The scattering length of the finite-range potential −ln(r)/r in the s wave, bounded by its Born series

In the continuum in three dimensions, H = −∇² + g v(r) (ħ = 1, mass ½), with v(r) = −ln(r)/r for r < 1 and v = 0 beyond. At zero energy and ℓ = 0 the radial function R approaches 1 − a/r. How tightly do N Born terms confine a at g = −1.02 and g = 20, and what changes with ℓ = 1?

Bounds are rounded outwards (lower ones down, upper ones up), as is the limit on the eigenvalues x, but coefficients in formulas go to the nearest. Percentages, except shares of μ, come from the printed numbers.

Expand R = Σ(−g)ⁿfₙ from the free solution f₀ = 1. Later orders are bounded and solve −fₙ₊₁″ − 2fₙ₊₁′/r = v fₙ with fₙ₊₁′(1) = −fₙ₊₁(1). Then a = m₀g − m₁g² + m₂g³ − …, with mₙ = fₙ₊₁(1).

v f₀ = −ln(r)/r
f₁ = 1 − 3r/4 + r ln(r)/2
m₀ = 1/4 = 0.25
v f₁ = −ln(r)/r + 3 ln(r)/4 − ln²(r)/2
f₂ = 11/16 − 3r/4 + r ln(r)/2 + 83r²/432 − 19r² ln(r)/72 + r² ln²(r)/12
m₁ = 7/54 ≈ 0.1296296
v f₂ = −11 ln(r)/(16r) + 3 ln(r)/4 − ln²(r)/2 − 83r ln(r)/432 + 19r ln²(r)/72 − r ln³(r)/12
f₃ = 547/1296 − 33r/64 + 11r ln(r)/32 + 83r²/432 − 19r² ln(r)/72 + r² ln²(r)/12 − 1031r³/41472 + 181r³ ln(r)/3456 − 59r³ ln²(r)/1728 + r³ ln³(r)/144
m₂ = 1019/13824 ≈ 0.07371238
m₃ = 923543/21600000, m₄ ≈ 0.02492361, m₅ ≈ 0.01454729, m₆ ≈ 0.008493857

These are moments of a positive measure μ on the eigenvalues x of the Birman–Schwinger kernel K = √v (−∇²)⁻¹ √v, and a = ∫ g dμ/(1 + gx). Here Tr K = 1 and Tr K² = 3/8 = 0.375, which exceeds each x², so 0 < x < 1/1.63. For g > −1.63, Jensen's inequality for dμ shows that (g/4)/(1 + 14g/27) is below a for repulsion and above it for attraction. For x dμ it gives a ≤ g/4 − (7g²/54)/(1 + 1019g/1792). For (1 − 1.63x)dμ, whose mean is (m₁ − 1.63m₂)/(m₀ − 1.63m₁) = 13103/53504, it gives a ≥ 0.0644185g/(1 + 13103g/53504) + 0.185582g/(1 + 100g/163). With m₀m₂ − m₁² = 2425/1492992, m₀m₃ − m₁m₂ = 661259/583200000 and m₁m₃ − m₂² ≈ 0.00010901, the two-point Gauss rule sharpens the first formula to (g/4 + 0.0448882g²)/(1 + 0.698071g + 0.0671134g²). Decimals are shown rounded, while these formulas, the Born sums and the bounds use unrounded ones. The tables use such rules for N moments, fixing nodes at the ends of the range as needed (Radau, Lobatto), and gaps are relative to a as found by direct integration.

At g = −1.02 the sector has no bound state, since 1.02 < 1.63:
N | Born sum | lower | upper | gap
1 | −0.2550 | −0.682 | −0.255 | 73%
2 | −0.3899 | −0.616 | −0.541 | 13%
3 | −0.4681 | −0.594 | −0.5761 | 3.1%
4 | −0.5144 | −0.5864 | −0.58217 | 0.73%
5 | −0.5419 | −0.58270 | −0.582387 | 0.054%
6 | −0.5583 | −0.582420 | −0.58239998 | 0.0034%
Direct integration (uncertified) gives −0.58240025, so the four-term sum misses by 12% and the Gauss rule by 0.040%.

At g = 20 the series diverges, its radius being below m₀/m₁ ≈ 1.929:
N | Born sum | lower | upper | gap
1 | 5.000 | 0.376 | 5.00 | 811%
2 | −46.85 | 0.439 | 1.093 | 115%
3 | 542.8 | 0.498 | 0.810 | 55%
4 | −6298 | 0.549 | 0.723 | 31%
5 | 73460 | 0.552 | 0.587 | 6.1%
6 | −857600 | 0.5680 | 0.584 | 2.8%
7 | 1.001×10⁷ | 0.5683 | 0.57085 | 0.45%
Direct integration (uncertified) gives 0.57002, so the upper bound has 88% of the slack at N = 4. The hard sphere's a ≤ 1 beats the upper bound up to N = 2.

With ℓ = 1, R approaches r − a/r², R/r = Σ(−g)ⁿfₙ, f₀ = 1 and −fₙ₊₁″ − 4fₙ₊₁′/r = v fₙ with fₙ₊₁′(1) = −3fₙ₊₁(1):
v f₀ = −ln(r)/r
f₁ = 1/3 − 5r/16 + r ln(r)/4
m₀ = 1/48 ≈ 0.02083333
v f₁ = −ln(r)/(3r) + 5 ln(r)/16 − ln²(r)/4
f₂ = 37/576 − 5r/48 + r ln(r)/12 + 331r²/8000 − 53r² ln(r)/800 + r² ln²(r)/40
m₁ = 13/9000 ≈ 0.001444444
v f₂ = −37 ln(r)/(576r) + 5 ln(r)/48 − ln²(r)/12 − 331r ln(r)/8000 + 53r ln²(r)/800 − r ln³(r)/40
f₃ = 6203/648000 − 185r/9216 + 37r ln(r)/2304 + 331r²/24000 − 53r² ln(r)/2400 + r² ln²(r)/120 − 8189r³/2592000 + 3283r³ ln(r)/432000 − 83r³ ln²(r)/14400 + r³ ln³(r)/720
m₂ = 151/1152000 ≈ 0.0001310764
m₃ ≈ 0.00001312310
Now Tr K = 1/3 ≈ 0.33333 and Tr K² = 5/288 ≈ 0.017361, so 0 < x < 1/7.5. For g > −7.5, (768g/50225)/(1 + 1063g/23040) + (13361g/2410800)/(1 + 2g/15) ≤ a ≤ g/48 − (13g²/9000)/(1 + 151g/1664). At g = −1.02 that is −0.0229101 ≤ a ≤ −0.0229060, around the integrated −0.022907802, a gap of 0.018% instead of 3.1%. The Gauss rule (g/48 + 0.00127364g²)/(1 + 0.130468g + 0.00275410g²) gives a ≤ −0.022907772. Numerically, the largest x is 1/9.211 instead of 1/1.712, and its share of μ 46% instead of 86%.